NeHe¹⁰⁺ at a bond length of 0.07: a two-sided bound from Temple's inequality, with a James–Coolidge function

Electrons 1 and 2 move around two fixed nuclei on the z axis: A, of charge 10, at z = −0.035, and B, of charge 2, at z = 0.035. Electron 1's distances from them are a₁ and b₁, electron 2's are a₂ and b₂, u is the distance between the electrons, and ∇ acts on the coordinates of both. E is the ground-state energy. In atomic units, without the constant Coulomb energy between A and B,
  H = −∇²/2 + V, with V = −10/a₁ − 10/a₂ − 2/b₁ − 2/b₂ + 1/u.
The task is to bound E from both sides, without a basis set. Proved bounds are rounded outwards at each step, starting from unrounded values, and the window comes from the printed bounds.

Use the prolate spheroidal coordinates λ₁ = (a₁ + b₁)/0.07 and μ₁ = (a₁ − b₁)/0.07, let p₁ = λ₁² − μ₁², and likewise for electron 2, so that V = 1/u − 2400λ₁/(7p₁) − 2400λ₂/(7p₂) + 1600μ₁/(7p₁) + 1600μ₂/(7p₂). The ground state is unique and positive, so it is a function of λ₁, μ₁, λ₂, μ₂ and u that is symmetric in 1 and 2. With Δ = ∇²,
  |∇λ₁|² = 40000(λ₁² − 1)/(49p₁), |∇μ₁|² = 40000(1 − μ₁²)/(49p₁), |∇u|² = 2, Δλ₁ = 80000λ₁/(49p₁), Δμ₁ = −80000μ₁/(49p₁), Δu = 4/u,
  ∇λ₁·∇u = (λ₁(p₁ − λ₂² − μ₂² + 40000u²/49) + 2λ₂μ₁μ₂)/(2up₁),
  ∇μ₁·∇u = −(μ₁(−p₁ − λ₂² − μ₂² + 40000u²/49) + 2λ₁λ₂μ₂)/(2up₁),
and likewise with 1 and 2 exchanged. The other products of gradients are 0.

Let E₁ be the next level among states of this form. On these states (H − E)(H − E₁) ≥ 0, as no level lies between. For a trial state with mean ⟨H⟩ < E₁ and variance σ² = ⟨H²⟩ − ⟨H⟩², that gives
  ⟨H⟩ − σ²/(E₁ − ⟨H⟩) ≤ E ≤ ⟨H⟩ (Temple's inequality).
E₁ may be replaced by a proved lower bound that is still above ⟨H⟩, but not by a variational estimate, which is too high. So first bound E₁ from below.

Leaving out the repulsion can only lower each level, and leaves sums of two orbital energies. The two orbitals have opposite angular momenta about the axis, and a larger angular momentum costs more. The lowest such state of this form is 1σ², and every other is at least as high as 1σ2σ or 1π².

To bound the orbital energies from below, let T = (k² − ∇²)/2 for one electron, and let −U be its attraction to the nuclei. By the Birman–Schwinger principle, it has as many levels below −k²/2 as kT⁻¹U has eigenvalues above k. For one nucleus of charge Z, that operator's eigenvalues are Z/n, and its eigenfunctions are the Sturmians of shell n, which are hydrogen-like orbitals that all have the exponent k. Keep the shells n ≤ N on each nucleus, and raise its other eigenvalues to Z/(N + 1). The result is the constant 12/(N + 1) plus an operator of finite rank, whose eigenvalues come from the Sturmians' overlaps, such as (1 + kR) exp(−kR) for two 1s Sturmians a distance R apart. Solving for k, separately for each parity in x and y, gives these lower bounds:
  orbital | N = 1 | N = 2 | N = 3
  1σ | −68.33 | −67.98 | −67.87
  2σ | −18.70 | −18.27 | −18.25
  1π | −18.01 | −17.92 | −17.90
Those for N = 3 were verified in interval arithmetic. They give −86.12 for 1σ2σ and −35.80 for 1π², which proves E₁ ≥ −86.12.

Now take ψ = P exp(−S), with P a polynomial and S = α(λ₁ + λ₂) + β(μ₁ + μ₂). Then
  Hψ = (WP + ∇S·∇P − ΔP/2) exp(−S), with W = V + ΔS/2 − |∇S|²/2.
If every term of P has a factor 1 + u/2 or u², the pole 1/u cancels. The variance is the mean square of Hψ/ψ − ⟨H⟩, the deviation of the local energy. The tables of regions show where that is large, but do not steer the search. Each round screens the unused terms in a fixed list of 46, with rough integrals and exponents. It shortlists the three that look best and, at random, up to three that look poorer, optimizes these more accurately, and keeps whichever gives the least σ². From round 4 on, it also keeps the runner-up, not counting near-ties, if that cuts σ² by a further 12% or so. For each state that is kept, P is optimized again after S is rounded. These rounds are only computed, and the last state is then treated rigorously.

Start with S = 0.4(λ₁ + λ₂) + 0.29(μ₁ + μ₂) and P = 1 + u/2.
Then ⟨H⟩ ≈ −128.47 and σ² ≈ 24. Temple's correction is about 24/42 ≈ 0.57.

Round 1. Of five regions, which may overlap, these have the largest shares of the variance:
  region | probability | share of σ² | mean deviation there
  u < 0.1 | 14% | 31% | −2
  an electron within 0.05 of a nucleus | 25% | 75% | within ±0.5
  μ₁μ₂ > 0.4 | 13% | 24% | −4
With the parameters that minimize σ² for each shortlisted term:
  term | its coefficient | ⟨H⟩ | σ²
  u³(λ₁μ₁ + λ₂μ₂) | no gain (meaning under about 1%)
  (1 + u/2)(λ₁² + λ₂²) | no gain
  (1 + u/2)(λ₁μ₂² + λ₂μ₁²) | 0.0023 | −128.48 | 11.8
  (1 + u/2)(μ₁² + μ₂²) | 0.013 | −128.48 | 7.74
  (1 + u/2)(λ₁μ₁² + λ₂μ₂²) | 0.0085 | −128.47 | 12.0
Keep (1 + u/2)(μ₁² + μ₂²). Rounded, S = 0.397(λ₁ + λ₂) + 0.283(μ₁ + μ₂) and P = (1 + u/2)(1 + 0.013(μ₁² + μ₂²)).
Then ⟨H⟩ ≈ −128.48 and σ² ≈ 7.8. Temple's correction is about 7.8/42 ≈ 0.19.

Round 2. Of five regions, which may overlap, these have the largest shares of the variance:
  region | probability | share of σ² | mean deviation there
  u < 0.1 | 14% | 32% | −3.0
  an electron within 0.05 of a nucleus | 25% | 35% | −0.3
  μ₁μ₂ > 0.4 | 13% | 20% | −2.1
With the parameters that minimize σ² for each shortlisted term:
  term | its coefficient | ⟨H⟩ | σ²
  u² | −0.66 | −128.51 | 2.07
  u³ | −0.98 | −128.50 | 5.06
  u³(μ₁²μ₂ + μ₁μ₂²) | no gain
  (1 + u/2)(μ₁³ + μ₂³) | 0.0014 | −128.48 | 7.56
  u²(λ₁²μ₂ + λ₂²μ₁) | no gain
  u²(λ₁ + λ₂) | −0.035 | −128.50 | 5.08
Keep u². Rounded, S = 0.394(λ₁ + λ₂) + 0.282(μ₁ + μ₂) and P = (1 + u/2)(1 + 0.014(μ₁² + μ₂²)) − 0.7u².
Then ⟨H⟩ ≈ −128.51 and σ² ≈ 2.1. Temple's correction is about 2.1/42 ≈ 0.050.

Round 3. Of five regions, which may overlap, these have the largest shares of the variance:
  region | probability | share of σ² | mean deviation there
  u < 0.1 | 14% | 28% | −0.8
  an electron within 0.05 of a nucleus | 25% | 47% | −0.2
  μ₁μ₂ > 0.4 | 13% | 19% | within ±0.05
With the parameters that minimize σ² for each shortlisted term:
  term | its coefficient | ⟨H⟩ | σ²
  u²(λ₁ + λ₂) | 0.022 | −128.51 | 1.71
  u⁴ | 0.83 | −128.51 | 1.67
  u³(μ₁² + μ₂²) | no gain
  u³ | 0.84 | −128.51 | 1.49
  u²(λ₁²μ₁ + λ₂²μ₂) | no gain
Keep u³. Rounded, S = 0.394(λ₁ + λ₂) + 0.282(μ₁ + μ₂) and P = (1 + u/2)(1 + 0.014(μ₁² + μ₂²)) − u² + 0.8u³.
Then ⟨H⟩ ≈ −128.51 and σ² ≈ 1.5. Temple's correction is about 1.5/42 ≈ 0.036.

Round 4. Of five regions, which may overlap, these have the largest shares of the variance:
  region | probability | share of σ² | mean deviation there
  u < 0.1 | 14% | 27% | within ±0.05
  an electron within 0.05 of a nucleus | 25% | 58% | −0.2
  μ₁μ₂ > 0.4 | 13% | 21% | 0.2
With the parameters that minimize σ² for each shortlisted term:
  term | its coefficient | ⟨H⟩ | σ²
  (1 + u/2)(λ₁μ₂ + λ₂μ₁) | −0.00020 | −128.51 | 1.48
  u²(λ₁ + λ₂) | no gain
  u²(λ₁μ₁² + λ₂μ₂²) | no gain
  λ₁λ₂(1 + u/2) | −0.00048 | −128.51 | 1.32
  (1 + u/2)(λ₁²λ₂ + λ₁λ₂²) | −0.000030 | −128.51 | 1.26
  (1 + u/2)(μ₁³ + μ₂³) | 0.0011 | −128.51 | 1.34
Keep (1 + u/2)(λ₁²λ₂ + λ₁λ₂²). Rounded, S = 0.392(λ₁ + λ₂) + 0.282(μ₁ + μ₂) and P = (1 + u/2)(1 + 0.014(μ₁² + μ₂²) − 0.00003(λ₁²λ₂ + λ₁λ₂²)) − 1.1u² + 1.1u³.
Then ⟨H⟩ ≈ −128.51 and σ² ≈ 1.3. Temple's correction is about 1.3/42 ≈ 0.031.

Round 5. Of five regions, which may overlap, these have the largest shares of the variance:
  region | probability | share of σ² | mean deviation there
  u < 0.1 | 14% | 27% | −0.2
  an electron within 0.05 of a nucleus | 25% | 54% | −0.4
  μ₁μ₂ > 0.4 | 13% | 23% | 0.2
With the parameters that minimize σ² for each shortlisted term:
  term | its coefficient | ⟨H⟩ | σ²
  u²(λ₁μ₁ + λ₂μ₂) | no gain
  u²(μ₁³ + μ₂³) | 0.019 | −128.51 | 1.19
  u²(λ₁ + λ₂) | 0.038 | −128.51 | 1.10
One more, within 2% of the best, is left out of the table.
Keep u²(λ₁ + λ₂). Rounded, S = 0.392(λ₁ + λ₂) + 0.282(μ₁ + μ₂) and P = (1 + u/2)(1 + 0.014(μ₁² + μ₂²) − 0.00006(λ₁²λ₂ + λ₁λ₂²)) − 1.2u² + 0.4u³ + 0.04u²(λ₁ + λ₂).
Then ⟨H⟩ ≈ −128.51 and σ² ≈ 1.1. Temple's correction is about 1.1/42 ≈ 0.026.

Round 6. With the parameters that minimize σ² for each shortlisted term:
  term | its coefficient | ⟨H⟩ | σ²
  u³(μ₁² + μ₂²) | −0.035 | −128.513 | 1.08
  u²(μ₁³ + μ₂³) | 0.017 | −128.513 | 1.02
  u⁴ | −1.3 | −128.514 | 1.00
  (1 + u/2)(μ₁³ + μ₂³) | 0.0011 | −128.513 | 0.953
  u³(λ₁μ₂ + λ₂μ₁) | no gain
Keep (1 + u/2)(μ₁³ + μ₂³). Rounded, S = 0.392(λ₁ + λ₂) + 0.283(μ₁ + μ₂) and P = (1 + u/2)(1 + 0.014(μ₁² + μ₂²) − 0.00006(λ₁²λ₂ + λ₁λ₂²) + 0.001(μ₁³ + μ₂³)) − 1.2u² + 0.4u³ + 0.04u²(λ₁ + λ₂).
Then ⟨H⟩ ≈ −128.513 and σ² ≈ 0.97. Temple's correction is about 0.97/42 ≈ 0.023.

Round 7. Of five regions, which may overlap, these have the largest shares of the variance:
  region | probability | share of σ² | mean deviation there
  u < 0.1 | 14% | 26% | −0.3
  an electron within 0.05 of a nucleus | 25% | 52% | −0.3
  μ₁μ₂ > 0.4 | 13% | 24% | 0.1
With the parameters that minimize σ² for each shortlisted term:
  term | its coefficient | ⟨H⟩ | σ²
  (1 + u/2)(λ₁μ₁ + λ₂μ₂) | 0.0011 | −128.514 | 0.880
  u³(λ₁ + λ₂) | −0.039 | −128.514 | 0.883
  (1 + u/2)(λ₁³ + λ₂³) | no gain
  (1 + u/2)(λ₁μ₁² + λ₂μ₂²) | no gain
  u⁴ | −1.3 | −128.514 | 0.858
Keep u⁴. Rounded, S = 0.392(λ₁ + λ₂) + 0.283(μ₁ + μ₂) and P = (1 + u/2)(1 + 0.014(μ₁² + μ₂²) − 0.00006(λ₁²λ₂ + λ₁λ₂²) + 0.001(μ₁³ + μ₂³)) − 1.4u² + 1.3u³ + 0.042u²(λ₁ + λ₂) − 1.3u⁴.
Then ⟨H⟩ ≈ −128.513 and σ² ≈ 0.88. Temple's correction is about 0.88/42 ≈ 0.021.

Round 8. With the parameters that minimize σ² for each shortlisted term:
  term | its coefficient | ⟨H⟩ | σ²
  λ₁λ₂u² | 0.0030 | −128.513 | 0.825
  (1 + u/2)(λ₁ + λ₂) | 0.024 | −128.514 | 0.774
  u²(μ₁² + μ₂²) | −0.017 | −128.514 | 0.828
  u³(μ₁³ + μ₂³) | no gain
  u²(μ₁²μ₂ + μ₁μ₂²) | no gain
One more, within 2% of the best, is left out of the table.
Keep (1 + u/2)(λ₁ + λ₂). Rounded, S = 0.413(λ₁ + λ₂) + 0.283(μ₁ + μ₂) and P = (1 + u/2)(1 + 0.016(μ₁² + μ₂²) − 0.00005(λ₁²λ₂ + λ₁λ₂²) + 0.001(μ₁³ + μ₂³) + 0.0233(λ₁ + λ₂)) − 1.6u² + 1.6u³ + 0.04u²(λ₁ + λ₂) − 1.6u⁴.
Then ⟨H⟩ ≈ −128.513 and σ² ≈ 0.80. Temple's correction is about 0.80/42 ≈ 0.019.

Round 9. Of five regions, which may overlap, these have the largest shares of the variance:
  region | probability | share of σ² | mean deviation there
  u < 0.1 | 14% | 23% | 0.2
  an electron within 0.05 of a nucleus | 25% | 49% | −0.3
  μ₁μ₂ > 0.4 | 13% | 23% | 0.3
With the parameters that minimize σ² for each shortlisted term:
  term | its coefficient | ⟨H⟩ | σ²
  u⁴(μ₁ + μ₂) | no gain
  u²(λ₁²μ₁ + λ₂²μ₂) | no gain
  (1 + u/2)(λ₁²μ₁ + λ₂²μ₂) | 0.00016 | −128.514 | 0.740
  (1 + u/2)(λ₁μ₁ + λ₂μ₂) | 0.0016 | −128.514 | 0.689
  u³(μ₁³ + μ₂³) | no gain
  (1 + u/2)(λ₁³ + λ₂³) | 0.000021 | −128.514 | 0.739
Keep (1 + u/2)(λ₁μ₁ + λ₂μ₂). Rounded, S = 0.414(λ₁ + λ₂) + 0.284(μ₁ + μ₂) and P = (1 + u/2)(1 + 0.016(μ₁² + μ₂²) − 0.00005(λ₁²λ₂ + λ₁λ₂²) + 0.0015(μ₁³ + μ₂³) + 0.025(λ₁ + λ₂) + 0.0016(λ₁μ₁ + λ₂μ₂)) − 1.6u² + 1.6u³ + 0.04u²(λ₁ + λ₂) − 1.6u⁴.
Then ⟨H⟩ ≈ −128.514 and σ² ≈ 0.71. Temple's correction is about 0.71/42 ≈ 0.017.

Round 10. With the parameters that minimize σ² for each shortlisted term:
  term | its coefficient | ⟨H⟩ | σ²
  u³(μ₁² + μ₂²) | no gain
  u³(λ₁ + λ₂) | no gain
  u²(μ₁³ + μ₂³) | no gain
  μ₁μ₂u² | −0.038 | −128.514 | 0.666
  (1 + u/2)(λ₁λ₂μ₁ + λ₁λ₂μ₂) | −0.00019 | −128.514 | 0.648
One more, within 2% of the best, is left out of the table.
Keep (1 + u/2)(λ₁λ₂μ₁ + λ₁λ₂μ₂). Rounded, S = 0.415(λ₁ + λ₂) + 0.284(μ₁ + μ₂) and P = (1 + u/2)(1 + 0.016(μ₁² + μ₂²) − 0.000055(λ₁²λ₂ + λ₁λ₂²) + 0.0015(μ₁³ + μ₂³) + 0.026(λ₁ + λ₂) + 0.002(λ₁μ₁ + λ₂μ₂) − 0.0002(λ₁λ₂μ₁ + λ₁λ₂μ₂)) − 1.6u² + 1.6u³ + 0.042u²(λ₁ + λ₂) − 1.6u⁴.
Then ⟨H⟩ ≈ −128.514 and σ² ≈ 0.67. Temple's correction is about 0.67/42 ≈ 0.016.
One more round still finds a gain, but only 10 rounds were planned, so stop here.

For the last state kept, Neumann's expansion of 1/u reduces the integrals to one dimension, where they were enclosed in interval arithmetic. One term of (Hψ)² has a factor 1/u², which that expansion can't treat. It is the square of a vector's component along the line between the electrons, and where they are close it was bounded by the whole vector's square, which adds a little to the variance. The result is ⟨H⟩ ≈ −128.51419 and σ² ≤ 0.675. Temple's correction is at most 0.675/42.3 ≤ 0.0160, which proves −128.5302 ≤ E ≤ −128.5141, a window of 0.016.